Is there a gap in a chain of 2 species with biased exchange?

Each site of an infinite chain has the states |0⟩, |1⟩, and H = Σhᵢ, where hᵢ acts on 2 consecutive sites as P₁, the projector on
P₁: |01⟩ − 3|10⟩
Bound Δ, the infimum of the positive spectrum over all finite defects and domain walls between zero-energy states.

All bounds are rounded outwards (lower ones down, upper ones up). The percentage after “at least” comes from the printed bounds, and is rounded down.

The moves conserve the count N(1). Up to period 3, the repeating patterns on which no term acts are 0 and 1.

Upper bounds. H maps a finite defect in such patterns only to other shapes and positions of it, and any positive level among these is at least Δ (z is the Bloch phase per step, tried at ±1). A search of hundreds of defects for low levels gave this example:
- …000 1 000… only hops, in steps of 1. On it 10H = 10 − 3z − 3z⁻¹. At z = 1 this is 2/5.

On 3 sites, h₁+h₂ splits the strings on which it acts into connected classes:
001 010 100 (and 1 more with this spectrum): [[1,−3,0], [−3,10,−3], [0,−3,9]]/10, eigenvalues 0, 7/10, 13/10

On 4 sites, h₁+h₂+h₃ has these classes:
0001 0010 0100 1000 (and 1 more with this spectrum): [[1,−3,0,0], [−3,10,−3,0], [0,−3,10,−3], [0,0,−3,9]]/10, characteristic polynomial x(x − 1)(50x² − 100x + 41), eigenvalues 0, (10 − 3√2)/10, 1, (10 + 3√2)/10
0011 0101 0110 1001 1010 1100: [[1,−3,0,0,0,0], [−3,11,−3,−3,0,0], [0,−3,10,0,−3,0], [0,−3,0,10,−3,0], [0,0,−3,−3,19,−3], [0,0,0,0,−3,9]]/10, characteristic polynomial x(x − 1)(50x² − 100x + 41)(50x² − 150x + 91), eigenvalues 0, (10 − 3√2)/10, (15 − √43)/10, 1, (10 + 3√2)/10, …

Lower bounds. Let εₘ be the least nonzero level of m consecutive terms with open ends. Terms more than 1 apart commute, so their products are ≥ 0, and ‖h‖ ≤ 1. Squaring the block and adding its translates, as Knabe did, then gives Δ ≥ (mεₘ − 1)/(m − 1). A semidefinite program also finds a γ for which H² − γH splits into positive m-term pieces and positive distant products, so Δ ≥ γ.
m | largest matrix | εₘ ≥ | in the class of | Knabe | unknowns in the program | γ | seconds
2 | 3 | 7/10 | 001 | 2/5 | 1 | 0.400000 | 0.01
3 | 6 | 0.5757 | 0001 | 0.363 | – | not run | <0.01
4 | 10 | 0.5145 | 00001 | 0.352 | – | not run | <0.01
5 | 20 | 0.4803 | 000001 | 0.350 | – | not run | <0.01
6 | 35 | 0.4594 | 0000001 | 0.351 | – | not run | 0.01
7 | 70 | 0.4456 | 00000001 | 0.3532 | – | not run | 0.02
8 | 126 | 0.4361 | 000000001 | 0.355 | – | not run | 0.04
9 | 252 | 0.4293 | 0000000001 | 0.357 | – | not run | 0.1

A short certificate, checked exactly, is M = {h₁,h₂} + (3/10)h₁ + (3/10)h₂ ≥ 0, with h² = h. The anticommutators have total weight 1 at distance 1, as in H², and farther terms commute and have products ≥ 0. So the translates of M add up to at most H² − (2/5)H, and Δ ≥ 2/5. On each class of connected states on which a term acts, M is
001 010 100 (and 1 more with this spectrum): [[3,−12,9], [−12,48,−36], [9,−36,27]]/100, eigenvalues 0 (×2), 39/50

The certificate meets the defect's level, so Δ = 2/5 exactly. The level ε₉ exceeds Δ by at least 7.3%.